A Delsarte–Yudin test of an extended cyclic code of length 74 and dimension 10 over GF(2) as a ground state of 1/r⁴ on S⁷³

N = 1024 classical particles lie on the unit sphere in ℝ⁷⁴, and r is the chord between two. The energy E sums 1/r⁴ over all 523776 pairs, and E₀ is its minimum. The candidate is the sequences of length 73 over GF(2) that obey the linear recurrence with characteristic polynomial z¹⁰ + z⁹ + z² + 1, each followed by its sum, with each symbol replaced by ±1 and the whole vector normalized.

Bounds are rounded outwards (lower ones down, upper ones up). Unlike other decimals, differences from a bound (also as percentages) use its printed value, and shares of the slack are rounded so that they add up.

Words that differ in w places have the inner product 1 − (1/37)w. The code is linear, and listing it gives each word's partners as 73 at w = 28, 219 at w = 34, 219 at w = 36, 219 at w = 38, 219 at w = 40, 73 at w = 46, 1 at w = 74.

With t = x·y = 1 − r²/2, a pair has f(t) = 1/(2 − 2t)². The zonal polynomials of S⁷³ are P₁ = t, P₂ = (74t² − 1)/73, P₃ = (76t³ − 3t)/73, P₄ = (1976t⁴ − 152t² + 1)/1825, … Decimals are calculated from unrounded values, and then rounded.
t | partners n | f | P₂ | P₃ | P₄
−1 | 1 | 1/16 | 1 | −1 | 1
−9/37 | 73 | 1369/8464 | 125/2701 | −0.0049872 | −0.00058954
−3/37 | 219 | 1369/6400 | −19/2701 | 10269/3697669 | 4.7196×10⁻⁵
−1/37 | 219 | 1369/5776 | −35/2701 | 4031/3697669 | 0.00048768
1/37 | 219 | 1369/5184 | −35/2701 | −4031/3697669 | 0.00048768
3/37 | 219 | 1369/4624 | −19/2701 | −0.0027772 | 4.7196×10⁻⁵
9/37 | 73 | 1369/3136 | 125/2701 | 18441/3697669 | −0.00058954
So E/N = ½ Σ n f = 132.5806. The candidate's structure factors S_k = 1 + Σ n P_k are S₁ = 0, S₂ = 0, S₃ = 0, S₄ = 2.1482, so it's a 3-design. Any configuration's S_k are sums of squares, and for h = Σ c_k P_k,
2E/N = 1024c₀ − h(1) + Σ n (f − h) + Σ_(k≥1) c_k S_k.
A bound needs h ≤ f and c₁, c₂, … ≥ 0.

In an ideal 3-design, the 1023 partners would have Σt = −1, Σt² = 475/37, Σt³ = −1. Gauss quadrature puts them at the roots of 481t² + 37t − 6, that is at −0.1566, 0.0797, with weights 349.19, 673.81. Let h touch f nearby. The divided differences of f at −1/6, −1/6, 1/10, 1/10 are
order 0: 9/49, 9/49, 25/81, 25/81
order 1: 108/343, 620/1323, 500/729
order 2: 1780/3087, 9700/11907
order 3: 24800/27783
Newton's products expand as
t + 1/6 = 1/6 + P₁
(t + 1/6)² = 55/1332 + (1/3) P₁ + (73/74) P₂
(t + 1/6)²(t − 1/10) = 1/2664 + (29/855) P₁ + (511/2220) P₂ + (73/76) P₃
So h = 0.2602957 + 0.5373491 P₁ + 0.7742858 P₂ + (452600/527877) P₃. The slack f − h = (100/27783)(t + 1/6)²(t − 1/10)²(311 − 248t)/(1 − t)² is nonnegative on [−1, 1). Hence E₀/N ≥ (1024c₀ − h(1))/2 ≈ (1024 × 0.2602957 − 3214/1323)/2, and
132.056 ≤ E₀/N ≤ 132.581.

These bounds differ by 0.525, which is 61% of the 0.854 saved over random positions. Of the slack, 40.3% comes from t = −1, 4.2% from t = −9/37, 5.1% from t = −3/37, 7.1% from t = −1/37, 4.8% from t = 1/37, 0.6% from t = 3/37 and 37.9% from t = 9/37.

Lower degrees give 127.6 (degree 1, contacts at −0.001) and 129.6 (degree 2, contacts at −1, 0.012).